SU(3) electrons at fillings 1/3, 4/5 and 5/2 of the n = 1 Landau level, with softened Coulomb repulsion

Electrons with three degenerate flavours on the infinite plane are confined to the n = 1 Landau level, with ν particles per flux quantum. Lengths are in magnetic lengths ℓ, and energies in e²/ℓ. The Coulomb law is softened over a length 1. The pair potential is v(r) = 1/√(r² + 1), with transform v̂(k) = 2π exp(−k)/k. The level's form factor is F = 1 − (1/2)x, with x = k². We bound ε, the least interaction energy per particle less the uniform mean field, over all flavour states, in this projected model.

Bounds are rounded outwards: lower ones and their terms down, and upper ones (the trial states' energies) up. Gaps and percentages come from the printed numbers.

The guiding centres Rⱼ have a structure factor s = ⟨|Σⱼ exp(ik·Rⱼ)|²⟩/N ≥ 0, averaged over angles and without the mean density's peak. Write x = k² and [f] = ∫s f exp(−x/2) dx. A particle has on average aₘ = 2ν − 2(−1)ᵐ + [Lₘ] ≥ 0 partners of relative angular momentum m, with Laguerre's Lₘ(x). Swapping a pair's flavours gives −(−1)ᵐ, so the SU(3) generators' structure factor, also nonnegative, has moments [Lₘ]′ = 16/3 − (4/3)aₘ for even m and −16/3 + (2/3)aₘ for odd m. Pairs of holes can't be negative in number either, so aₘ ≥ 16 − 24/ν for odd m and 8 − 12/ν for even m. With U = (1 − (1/2)x)² v̂/(4π), ε = ε₀ + [U]/2, where ε₀ = −½∫U exp(−x/2) dx = −0.241760, rounded down. Since s ≥ 0, any W ≤ U has [W] ≤ [U], and any Y ≥ 0 has [Y] ≥ 0. A certificate is a W whose moment the constraints bound from below. Interval arithmetic proves each inequality for all x > 0.

ν = 1/3.
W = 0.0078L₀ + 0.007L₂ + 0.0028L₃ = 0.0176 − 0.0224x + 0.0154x²/2 − 0.0028x³/6 ≤ U

x | 0.5 | 1 | 2.1 | 4 | 8.5 | 15
U | 0.1961 | 0.0460 | 0.0002 | 0.0338 | 0.0981 | 0.1134
W | 0.0083 | 0.0024 | 0.0002 | 0.0213 | 0.0969 | −0.1609

So [W] = 0.024 − 0.0352ν + 0.0078a₀ + 0.007a₂ + 0.0028a₃, and ε ≥ −0.24176 + 0.00613 = −0.23563.

ν = 4/5.
W = (2393/1500000)L₀ − (1/1500000)L₁ + (991/600000)L₂ − (1/1500000)L₃ − (1/750000)L₄ + (11/150000)L₅ = 9953/3000000 − 0.003662x + 0.002375x²/2 − (1091/1500000)x³/6 + (137/375000)x⁴/24 − (11/150000)x⁵/120 ≤ U
Y = 0.000002L₀ − 0.000001L₁ + 0.000001L₂ − 0.000001L₃ + 0.000001L₄ − 0.000001L₅ = 0.000001 + 0.000003x − 0.000006x²/2 + 0.000007x³/6 − 0.000004x⁴/24 + 0.000001x⁵/120 ≥ 0

x | 0.5 | 1 | 1.9 | 2 | 4 | 8.3 | 15.2
U | 0.1961 | 0.0460 | 0.0002 | 0 | 0.0338 | 0.0966 | 0.1132
W | 0.0018 | 0.0007 | −1×10⁻⁶ | −2×10⁻⁶ | 0.0032 | 0.0336 | 0.1130
Y | 2×10⁻⁶ | 2×10⁻⁶ | 2×10⁻⁶ | 2×10⁻⁶ | 6×10⁻⁶ | 0.00002 | 0.0013

So [W] − [Y]′ = 0.00631 − (9953/1500000)ν + 0.001598a₀ + 0.001653a₂ + 0.000074a₅, and ε ≥ −0.24176 + 0.00050 = −0.24126.

ν = 5/2.
W = (253/37500)L₀ + 0.00616L₂ + 0.00199L₃ = 4469/300000 − 0.01829x + 0.01213x²/2 − 0.00199x³/6 ≤ U
Y = 0.00001L₀ ≥ 0

x | 0.5 | 1 | 2.1 | 4 | 7 | 9.9 | 15
U | 0.1961 | 0.0460 | 0.0002 | 0.0338 | 0.0838 | 0.1066 | 0.1134
W | 0.0072 | 0.0023 | 0.0002 | 0.0176 | 0.0703 | 0.1064 | −0.0142
Y | 0.00001 | 0.00001 | 0.00001 | 0.00001 | 0.00001 | 0.00001 | 0.00001

So [W] − [Y]′ ≥ 0.001376 + 0.00676(a₀ − 16/5) + 0.00616(a₂ − 16/5) + 0.00199(a₃ − 32/5), and ε ≥ −0.241760 + 0.000688 = −0.241072.

Upper bounds come from Hartree–Fock states with full flavours and one partly filled. Uniform occupation f of a flavour gives its particles fε₀.

State | ν = 1/3 | ν = 4/5 | ν = 5/2
uniform occupation | −0.0805 | −0.1934 | −0.21758
stripes | −0.2031 (period 5.2) | −0.2274 (period 5.7) | −0.23642 (period 5.1)
triangular Wigner crystal | −0.2140 | −0.2339 (of holes) | −0.23653
triangular crystal of 2-particle bubbles | −0.2110 | −0.2258 (of holes) | −0.23721
triangular crystal of 3-particle bubbles | −0.1922 | – | −0.23669

Optimized lower bounds follow, first from the pair constraints up to a given m, and last with one group of them left out.

Constraints | ν = 1/3 | ν = 4/5 | ν = 5/2 | Time
s ≥ 0 alone | −0.2418 | −0.2418 | −0.24176 | –
m ≤ 1 | −0.2418 | −0.2418 | −0.24176 | 0.05 s
m ≤ 3 | −0.2356 | −0.2415 | −0.24107 | 0.1 s
m ≤ 5 | −0.2352 | −0.2413 | −0.24107 | 0.1 s
m ≤ 7 | −0.2351 | −0.2413 | −0.24107 | 0.1 s
m ≤ 11 | −0.2350 | −0.2413 | −0.24107 | 0.2 s
m ≤ 15 | −0.2349 | −0.2413 | −0.24106 | 0.3 s
m ≤ 19 | −0.2349 | −0.2413 | −0.24106 | 0.4 s
m ≤ 19 without aₘ ≥ 0 | −0.2418 | −0.2418 | −0.24106 | –
m ≤ 19 without the flavour channel | −0.2349 | −0.2413 | −0.24106 | –
m ≤ 19 without hole pairs | – | – | −0.24176 | –

With gaps relative to the best trial energy:
At ν = 1/3, −0.2349 ≤ ε ≤ −0.2140 (9.8%); at maximal polarization, the pair constraints of the one partly filled flavour give ε ≥ −0.2347.
At ν = 4/5, −0.24126 ≤ ε ≤ −0.2339 (3.1%); at maximal polarization, the pair constraints of the one partly filled flavour give ε ≥ −0.2375.
At ν = 5/2, −0.24106 ≤ ε ≤ −0.23721 (1.6%); at maximal polarization, the pair constraints of the one partly filled flavour give ε ≥ −0.24103.

The first amplitudes at the relaxations' optima are uncertified, and 0 means under 0.0005.

m | 0 | 1 | 2 | 3 | 4 | 5 | 6 | 7
pseudopotential Vₘ | 0.428 | 0.357 | 0.319 | 0.278 | 0.246 | 0.222 | 0.203 | 0.188
ν = 1/3: aₘ with pair constraints | 0 | 0.30 | 0 | 0 | 0 | 1.60 | 4.86 | 0
in the best trial state | 0 | 0.28 | 0 | 1.40 | 0 | 2.08 | 0 | 1.52
ν = 4/5: aₘ with pair constraints | 0 | 3.08 | 0 | 0.93 | 4.29 | 0 | 0 | 4.83
in the best trial state | 0 | 3.00 | 0 | 3.04 | 0 | 3.18 | 0 | 3.35
ν = 5/2: aₘ with pair constraints | 3.20 | 6.69 | 3.20 | 6.40 | 3.21 | 7.50 | 3.20 | 6.63